Levels of the one-dimensional well (1 + x² + x⁴/2)e^(−x²), from integrals of the potential

On the whole line, H = −d²/dx² − g v(x), with v = (1 + x² + x⁴/2)e^(−x²). Write its levels as −κ², with κ₁ > κ₂ > …. Bound κ₁ for g = 0.1, 0.3, 0.85, 1.5, 3 and 8, using only integrals of v and its derivatives. Relative errors are in brackets.

Bounds are rounded outwards (lower ones down, upper ones up). Percentages come from the printed numbers.

The Faddeev–Zakharov trace identities say that Σκ = I₁ + m₀, Σκ³ = I₃ − 3m₂, Σκ⁵ = I₅ + 5m₄ and Σκ⁷ = I₇ − 7m₆. The I are the Korteweg–de Vries integrals below, and mₙ = −∫₀^∞ kⁿ ln|t(k)| dk/π, where t is the transmission amplitude. Since |t| ≤ 1, the mₙ are moments of a positive measure, and dropping them gives bounds that alternate in direction.

Here v′ = −x⁵e^(−x²) and v″ = (2x⁶ − 5x⁴)e^(−x²). Over the whole line, and enclosed in interval arithmetic,
∫v = 15√π/8 ≈ 3.323351
∫v² = 2265√2 √π/2048 ≈ 2.772223
∫v³ = 33925√3 √π/41472 ≈ 2.511311
∫v⁴ = 711122385√π/536870912 ≈ 2.3477368
∫v′² = 945√2 √π/2048 ≈ 1.1566229
∫vv′² = 12145√3 √π/62208 ≈ 0.59935874
∫v″² = 1995√2 √π/2048 ≈ 2.4417595

I₁ = (1/4)∫gv ≈ 0.8308377g
I₃ = (3/16)∫g²v² ≈ 0.5197918g²
I₅ = (5/32)∫(g³v³ − g²v′²/2) ≈ 0.3923923g³ − 0.09036116g²
I₇ = (35/256)∫(g⁴v⁴ − 2g³vv′² + g²v″²/5) ≈ 0.3209796g⁴ − 0.1638872g³ + 0.06676686g²

For g ≤ 0.85 there is exactly one level: I₁ > 0 requires one, a wall at x = 0 removes at most one, and a validated node count finds none on either side of it. So κ₁ lies above I₁ and I₅^(1/5) (if I₅ > 0), and below I₃^(1/3) and I₇^(1/7). Cauchy–Schwarz does better: m₂² ≤ m₀m₄ raises the lower bound, and m₄² ≤ m₂m₆ lowers the upper one. Errors are measured from the middle of the node count's interval.
- g = 0.1: the four integrals are about 0.0830838, 0.00519792, −0.000511219 and 0.000535879. So κ₁ is above 0.083 (41%), and below 0.174 (23%) and 0.341 (142%). Cauchy–Schwarz leaves 0.101 (28%) to 0.166 (18%), and node counting gives 0.1409 < κ₁ < 0.1410.
- g = 0.3: the four integrals are about 0.249251, 0.0467813, 0.00246209 and 0.00418400. So κ₁ is above 0.249 (28%) and 0.300 (13%), and below 0.361 (5.0%) and 0.458 (33%). Cauchy–Schwarz leaves 0.324 (5.8%) to 0.355 (3.2%), and node counting gives 0.3439 < κ₁ < 0.3440.
- g = 0.85: the four integrals are about 0.706212, 0.375550, 0.175692 and 0.115145. So κ₁ is above 0.7062 (1.3%) and 0.7062 (1.3%), and below 0.7215 (0.82%) and 0.735 (2.7%). Cauchy–Schwarz leaves 0.7139 (0.25%) to 0.71643 (0.11%), and node counting gives 0.715655 < κ₁ < 0.715656.

With any number of levels, κ₁³ ≤ I₃, κ₁⁷ ≤ I₇ and κ₁² ≥ I₅/I₃. If κ₁³ has to exceed I₃/2, then κ₁⁵ + (I₃ − κ₁³)^(5/3) ≥ I₅ is stronger.
- g = 1.5: the four integrals are about 1.24626, 1.16953, 1.12101 and 1.22207. So κ₁ is below 1.054 (2.8%) and 1.0291 (0.33%), and above 0.979 (4.6%) and 1.0181 (0.74%). As I₁ exceeds the best upper bound, there are at least two levels. Node counting gives 1.02567 < κ₁ < 1.02568, and numerically κ ≈ 1.026 and 0.3826, whose cubes make up 97% of I₃.
- g = 3: the four integrals are about 2.49251, 4.67813, 9.78134 and 22.1753. So κ₁ is below 1.68 (8.6%) and 1.5570 (0.65%), and above 1.44 (6.9%) and 1.5446 (0.15%). As I₁ exceeds the best upper bound, there are at least two levels. Node counting gives 1.54697 < κ₁ < 1.54698, and numerically κ ≈ 1.547 and 0.9885, whose cubes make up 99.8% of I₃.
- g = 8: the four integrals are about 6.64670, 33.2667, 195.122 and 1235.10. So κ₁ is below 3.22 (21%) and 2.765 (3.6%), and above 2.42 (9.3%). As I₁ exceeds twice the best upper bound, there are at least three levels. Node counting gives 2.6678 < κ₁ < 2.6679, and numerically κ ≈ 2.668, 2.209, 1.494 and 0.4718, whose cubes make up 99.8% of I₃.